Moment hierarchy for the transverse-field Ising ferromagnet on the J₁–J₂ honeycomb lattice, J = (−1, −0.2), h = 4

Spins 1/2 with Pauli matrices X, Y, Z sit on the infinite J₁–J₂ honeycomb lattice. Its 2D cell has two sites (A1, A2), and A2(−1,0) is A2 shifted by (−1,0) cells. Each cell's nine bonds form two symmetry classes:
class 1, J₁ = −1: A1–A2, A1–A2(−1,0), A1–A2(0,−1) (first neighbours, making a connected net)
class 2, J₂ = −0.2: A1–A1(1,0), A1–A1(0,1), A1–A1(1,−1), A2–A2(1,0), A2–A2(0,1), A2–A2(1,−1) (second neighbours, making separate nets)
H = Σ J ZᵢZⱼ − h Σ Xᵢ counts each bond once, with h = 4. Bound the ground-state energy per site, e.

Bounds and proved ranges are rounded outwards (lower ends down, upper ends up). Gaps and percentages come from the printed numbers.

Let z₁, z₂ be the means of ⟨ZZ⟩ over each class and x that of ⟨X⟩ over the sites. Then e = −1.5 z₁ − 0.6 z₂ − 4x. A site's X term anticommutes with its half of its bonds, of norm 2.1. Their squares add, so e ≥ −√(4² + 2.1²) ≥ −4.5178.

Any state bounds e from above. These repeat a unit along the given cell vectors, perhaps with commuting or disjoint gates on top, so that interval arithmetic can evaluate them on the infinite lattice.
optimized unit | repeated by | e ≤
two unentangled spins | (1,0) (0,1) | −4.0047
two spins with 9 commuting gates exp(−iθSᶻSᶻ), one a bond, in local axes | (1,0) (0,1) | −4.1165
one 16-site cluster | (3,−2) (1,2) | −4.0901
one 14-site cluster joined by two 4-site and one 3-site gate | (2,−3) (1,2) | −4.1154

The matrix ⟨P†Q⟩ over any list of operators is positive semidefinite in every state. A ground state averaged over symmetries keeps its energy, so entries can be equated under translations and 12 point operations, and many vanish or coincide by spin symmetries and time reversal. Optimizing over the remaining entries, or moments, is a semidefinite program, whose dual certificate is verified in interval arithmetic. The list is centred on A1, with 1 included, and reach is the sum of an operator's sites' distances from the centre, in bonds. For example, with A1, A2, A1(1,0), A2(−1,0) as sites 0 to 3, the matrix's real part includes
P \ Q | Z₀ | Z₁ | Z₂ | Z₃ | iY₀
Z₀ | 1 | z₁ | z₂ | z₁ | x
Z₁ | z₁ | 1 | z₁ | z₂ | 0
Z₂ | z₂ | z₁ | 1 | ⟨Z₂Z₃⟩ | 0
Z₃ | z₁ | z₂ | ⟨Z₂Z₃⟩ | 1 | 0
iY₀ | x | 0 | 0 | 0 | 1

rung | operators added (how many) | moments | e ≥ | relative gap to −4.1165 | uncertified z₁, z₂, x | seconds
1 | X, Y, Z to reach 1 (30); H's own bond strings to reach 1 (9) | 30 | −4.1576 | 1.0% | 0.24, 0.17, 0.92 | <0.1
2 | X, Y, Z to reach 3 (192); H's own bond strings to reach 4 (102) | 376 | −4.1293 | 0.31% | 0.18, 0.09, 0.95 | 0.8
3 | other Pauli strings on bonds to reach 2 (192) | 1344 | −4.1246 | 0.20% | 0.17, 0.08, 0.96 | 4
4 | X, Y, Z to reach 5 (498); H's own bond strings to reach 6 (234) | 2705 | −4.1244 | 0.19% | 0.16, 0.08, 0.96 | 38

Starting from rung 3's −4.1246, each group of operators is either dropped or extended by one shell, and the extensions' gains were used to choose rung 4:
operators | e ≥ if dropped | next reach (how many) | moments | e ≥ if extended
X, Y, Z | −4.1407 | 4 (327) | 1712 | −4.1244
H's own bond strings | −4.1246 | 5 (177) | 1642 | −4.1246
other Pauli strings on bonds | −4.1293 | 3 (528) | 2613 | −4.1244
Dropping X, Y, Z costs most, 0.0161 or 199% of that rung's gap.

Rung 4 raises the −4.5178 found by hand to −4.1244, with a separate certificate that isn't printed. So −4.1244 ≤ e ≤ −4.1165, which is 0.1118 to 0.1197 below the unentangled state's −4.0047. Quantum Monte Carlo on 968 sites at temperature 1/10 gives an uncertified −4.1249 ± 0.0015, which is 0.0005 below the lower bound, but within its error of it. Minimizing and maximizing a mean under rung 3 and e ≤ −4.1165 bounds it too.
symmetry-averaged mean | rung 4, uncertified | best trial state | proved range
z₁ | 0.164 | 0.144 | 0.118 to 0.221
z₂ | 0.077 | 0.053 | 0.037 to 0.138
x | 0.958 | 0.967 | 0.926 to 0.978
ZZ on A1–A2(1,−1) (2 steps) | 0.049 | not run | 0.002 to 0.117
ZZ on A1–A2(1,0) (2 steps) | 0.034 | not run | −0.005 to 0.099
ZZ on A1–A2(2,−1) (3 steps) | 0.015 | not run | −0.023 to 0.085
ZZ on A1–A2(1,1) (3 steps) | 0.013 | not run | not run
ZZ on A1–A2(−2,−2) (4 steps) | 0.006 | not run | not run

At other values of h, rung 3 and a state with commuting gates, its repeating unit and angles chosen afresh for each row, give these bounds, beside the rung's uncertified means:
h | e ≥ | e ≤ | relative gap | z₁ | z₂ | x | ZZ on A1–A2(1,−1)
1 | −2.2198 | −2.2194 | 0.018% | 0.94 | 0.94 | 0.24 | 0.94
2 | −2.5871 | −2.5828 | 0.17% | 0.76 | 0.75 | 0.50 | 0.75
3 | −3.2257 | −3.2079 | 0.55% | 0.43 | 0.38 | 0.78 | 0.36
5 | −5.0938 | −5.0908 | 0.059% | 0.12 | 0.05 | 0.98 | 0.02
6 | −6.0758 | −6.0743 | 0.025% | 0.10 | 0.03 | 0.99 | 0.01
8 | −8.0550 | −8.0544 | 0.0074% | 0.07 | 0.02 | 0.99 | 0.01